7 repelling beads joined by 8 springs

Classical beads a to g move in three dimensions. Each of the springs ab, ac, bc, cd, ce, ef, eg, fg has the energy r²/2, and each of the 21 pairs of beads adds 1/r, r being their distance. Springs can cross. Enclose the lowest energy E₀.

Bounds are rounded outwards (lower ones down, upper ones up), the best c down, and energies in other dimensions up. Unless stated otherwise, gaps come from the printed bounds.

For any w > 0, 1/r ≥ m(w) − wr²/2 with m = (3/2)w^(1/3), and equality at w = 1/r³. Giving each pair a weight w leaves Σ m(w) plus a quadratic form in the positions, with the matrix Ω = L − L(w), where L is the springs' graph Laplacian and L(w) that of the weights. So Ω ⪰ 0 proves E₀ ≥ Σ m(w).

Equal weights. The degrees are 2, 2, 4, 1, 3, 2, 2, and det(λ − L) = λ(λ − 1)(λ − 3)²(λ³ − 9λ² + 21λ − 7). Its lowest nonzero root, 0.3983, must cover the eigenvalue 7w of L(w), so w = 0.0569 and E₀ ≥ 12.11.

Paths. There are 8, 7, 6 pairs at graph distances D = 1, 2, 3. Try w = c/D³. By Cauchy–Schwarz a pair's r² is at most D times the sum of r² along a shortest path, so it loads each spring there by c/D², shared equally among such paths. The loads, divided by c, are
ce: 1 + 5/4 + 6/9 = 2.9167
cd: 1 + 3/4 + 2/9 = 1.9722
ac bc: 1 + 2/4 + 2/9 = 1.7222
ef eg: 1 + 1/4 + 3/9 = 1.5833
ab fg: 1
Loads up to 1 keep Ω ⪰ 0, so c ≈ 0.3429. The unrounded c gives m ≈ 1.0499, 0.5249, 0.3500 and E₀ ≥ 14.17. Testing Ω directly allows c = 0.4698, for 15.74.

Free weights. E is convex in the Gram matrix of the beads, so its minimum in 6 dimensions is easy to find, and its unrounded distances give the best w, here rounded down.
pairs | D | r | w | m | r in 3D
ab | 1 | 0.970 | 1.09 | 1.5437 | 0.97
ac bc | 1 | 1.198 | 0.582 | 1.2524 | 1.20
cd | 1 | 1.277 | 0.48 | 1.1745 | 1.28
ce | 1 | 1.582 | 0.252 | 0.9475 | 1.58
ef eg | 1 | 1.155 | 0.648 | 1.2980 | 1.16
fg | 1 | 0.964 | 1.11 | 1.5531 | 0.96
ad bd | 2 | 2.026 | 0.12 | 0.7399 | 2.03
ae be | 2 | 2.547 | 0.0605 | 0.5889 | 2.55
cf cg | 2 | 2.676 | 0.0521 | 0.5602 | 2.68
de | 2 | 2.360 | 0.0761 | 0.6357 | 2.36
af ag bf bg | 3 | 3.583 | 0.0217 | 0.4184 | 3.52–3.65
df dg | 3 | 3.343 | 0.0267 | 0.4483 | 3.34
Ω has the diagonal 0.104, 0.104, 2, 0.151, 1.255, 0.12, 0.12, and exact elimination finds only the positive pivots 0.104, 0.03, 0.199, 0.002, 0.006, 0.005. So E₀ ≥ 17.303. Weights of 14 digits (<0.01 s) give 17.31385, and with the best of 150 descents in 3D,
17.31385 ≤ E₀ ≤ 17.31442.

Relative to the upper bound, the gap is 30% with equal weights, 18% with paths, 9.1% with the best c and 0.0033% with free weights. The relaxed optimum spans 4 dimensions (numerically), with Σx² = 14.7, 2.45, 0.470, 0.465 along its principal axes. The trial has Σx² = 14.7, 2.45, 0.935. Of the gap, from unrounded values, under 0.1% is the quadratic form Ω, and the tangents lose over 99.9%, led by the row of af (99.9%). The best energies found in 1D (19.0431) and in 2D (17.3598) obey the same bound.